The transverse-field Ising model on a tube of 3 stacked triangles, at Γ = 1.5

With Pauli matrices on 9 sites, H = C − Γ Σ Xᵢ and C = Σ J ZᵢZⱼ over 15 bonds:
J = −1 on 1–2, 1–3, 1–4, 2–3, 2–5, 3–6, 4–5, 4–6, 4–7, 5–6, 5–8, 6–9, 7–8, 7–9, 8–9
Bound the lowest energy E₀.

Bounds are rounded outwards (lower ones down, upper ones up), and the values g(b) are rounded down before they are summed. Errors come from the printed bounds.

C is least, −15, in 2 configurations, such as all up. So −15 − 9×1.5 = −28.5 ≤ E₀ ≤ −15. Give each site half of its bonds' energy, of size at most ½Σ|J|. Xᵢ anticommutes with that, so E₀ ≥ −6×√(1.5² + 1.5²) − 3×√(1.5² + 2²) ≥ −20.228.

No off-diagonal element is positive, so E₀ ≥ min Hψ/ψ over configurations, for any ψ > 0 (Barta). Take ψ = r^(C/2) with r = 0.713. If flipping site i raises C by 2bᵢ, then Hψ/ψ = Σ g(bᵢ) with g(b) = −b/2 − 1.5×0.713ᵇ, which is at least −2.388 at b = 4, −2.044 at 3, −1.763 at 2, −1.57 at 1, −1.5 at 0, −1.604 at −1, −1.951 at −2, −2.639 at −3, −3.805 at −4. The worst configuration at each value of C:
C | configurations | down spins of the worst | Hψ/ψ
−15 | 2 | {} | 3g(4) + 6g(3) ≥ −19.428
−9 | 16 | {1} | 2g(4) + 3g(3) + g(2) + 2g(1) + g(−3) ≥ −18.45
−7 | 18 | {4} | 4g(3) + 2g(2) + 2g(1) + g(−4) ≥ −18.647
−5 | 24 | {1,4} | 2g(3) + 2g(2) + 3g(1) + g(−1) + g(−2) ≥ −15.879
−3 | 80 | {1,7} | 2g(4) + 4g(1) + g(0) + 2g(−3) ≥ −17.834
−1 | 120 | {2,4} | 2g(3) + g(2) + 2g(1) + g(0) + g(−1) + g(−3) + g(−4) ≥ −18.539
1 | 102 | {2,3,4} | 2g(3) + g(1) + 2g(0) + 2g(−1) + g(−3) + g(−4) ≥ −18.31
3 | 72 | {3,4,5} | g(3) + 2g(1) + 2g(−1) + 3g(−2) + g(−3) ≥ −16.884
5 | 48 | {1,5,7} | g(2) + 2g(1) + 2g(−1) + g(−2) + 2g(−3) + g(−4) ≥ −19.145
7 | 24 | {1,3,5,7} | g(1) + g(0) + 3g(−1) + g(−2) + 2g(−3) + g(−4) ≥ −18.916
9 | 6 | {1,5,6,7} | 4g(−1) + 2g(−2) + 2g(−3) + g(−4) ≥ −19.401
So Barta's bound is E₀ ≥ −19.428.

The eigenvector certifies −18.20152 ≤ E₀ ≤ −18.20151. It has mean X ≈ 0.50, and weight ≈ 0.56 on the 2 minima of C. Optimized Barta and Rayleigh bounds, with sizes counted after symmetry, and errors from that upper end relative to the 3.20151 that it gains below −15:
  log ψ ∝ C (1 parameter): −19.421 (38%) and −17.800 (13%)
  a weight per bond (3 parameters): −19.120 (29%) and −17.839 (11%)
  + ZᵢZⱼ at distance 2 (5 parameters): −18.661 (14%) and −18.103 (3.1%)
  + all ZᵢZⱼ (6 parameters): −18.573 (12%) and −18.126 (2.4%)
  + any function of each bᵢ (9 parameters): −18.322 (3.8%) and −18.181 (0.64%)
Minimizing ⟨H⟩ subject only to ⟨O†O⟩ ≥ 0 needs no enumeration. It gives −18.609 (13%; 20 moments) with O spanned by 1 and single Paulis, −18.609 (13%; 41 moments) with bond ZZ too and −18.253 (1.6%; 218 moments, 0.2 s) with all bond strings.

The two simple lower bounds at other fields, each retuned:
Γ | anticommutation ≥ | r | Barta ≥ | E₀ ≤
0.25 | −15.18 | 0.43 | −15.15 | −15.08
1 | −17.53 | 0.628 | −16.96 | −16.38
3 | −30.95 | 0.8387 | −30.08 | −28.55
10 | −91.27 | 0.95 | −90.88 | −90.38